The spin of five strongly repelling electrons on a pentagonal pyramid

The six sites have one orbital each, and the 10 bonds are 1–2–3–4–5–6, 1–5, 1–6, 2–6, 3–6 and 4–6. The Hamiltonian is H = −t Σ hᵢⱼ + U Σ nᵢ↑nᵢ↓, where hᵢⱼ = Σσ (c†ᵢσ cⱼσ + h.c.) hops along a bond. Here t = −1, so energies are in units of |t|.

This finite Hubbard model holds five electrons, and E(S) is its lowest energy with total spin S. Which spin does the ground state have at large U, and from which U on can that be proved?

Each U that suffices for the proof is rounded up (after a tiny safety margin that can shift even round values), and any U up to which a trial state wins is rounded down. Ratios come from the printed numbers.

The one-electron levels are −1.61803 (twice), −1.44949, 0.61803 (twice) and 3.44949. The fully polarized state fills the lowest five, for an energy of −3.4495 at any U. There is one hole, and the product of the matrix elements −t is positive around every loop, so Nagaoka's theorem puts that state among the lowest at U = ∞. Let T be the hopping, P project on states with no doubly occupied site, and Q = 1 − P. At U = ∞ only PTP is left.

S | multiplets in P | in Q | lowest of T | lowest of PTP
1/2 | 30 | 180 | −7.9216 | −3.0442
3/2 | 24 | 60 | −5.6856 | −3.2170
5/2 | 6 | 0 | −3.4495 | −3.4495

The sextet wins at U = ∞, and since that state feels no repulsion, its energy E* ≈ −3.4495 is an upper bound at every U. For another spin, let γ be the height of PTP above E*, and κ the depth of T below E*, so that Q(H − E*)Q ≥ U − κ. With B = QTP, the Schur complement shows that this spin lies above E* once U > κ + ‖B(PTP − E*)⁻¹B†‖, and more crudely once U > κ + ‖B‖²/γ. For S = 1/2 the crude value is about 4.4721 + 20.16/0.4053. Keeping all of QHQ gives the exact U at which the spin passes E*. Each value is rounded up and verified (0.05 s in all), and covers every larger U.

S | κ | γ | ‖B‖² | U that suffices: crude | with the resolvent | with all of QHQ
1/2 | 4.4721 | 0.4053 | 20.16 | 54.3 | 26.4 | 21
3/2 | 2.2361 | 0.2325 | 14.54 | 64.8 | 24.4 | 21

So the ground state is a sextet for every U ≥ 21. The crude test asks for 3.1 times that, and the resolvent for 1.26 times. A trial state with S = 1/2 beats E* at U = 20.9 and below. Uncertified values of E(S) − E*, for the spins that depend on U, are:

U | S = 1/2 | S = 3/2
1 | −3.632 | −1.685
2 | −2.939 | −1.288
5 | −1.577 | −0.631
10 | −0.618 | −0.240
20 | −0.029 | −0.010
50 | 0.245 | 0.135
100 | 0.325 | 0.183

Other electron numbers N < 6 go the same way.

N | E* | other S | κ | γ | ‖B‖² | U with the resolvent | with all of QHQ
2 | −3.2361 (S = 1) | 0 | 0.0000 | 0.5122 | 14.47 | 3.24 | 0.01
3 | −4.6856 (S = 3/2) | 1/2 | 0.1685 | 0.6568 | 15.58 | 3.63 | 0.46
4 | −4.4265 (S = 1) | 0 | 2.0456 | 0.4736 | 20.22 | 14.3 | 10.3
4 | the same | 2 | −0.3590 | 0.3590 | 0.00 | 0 | 0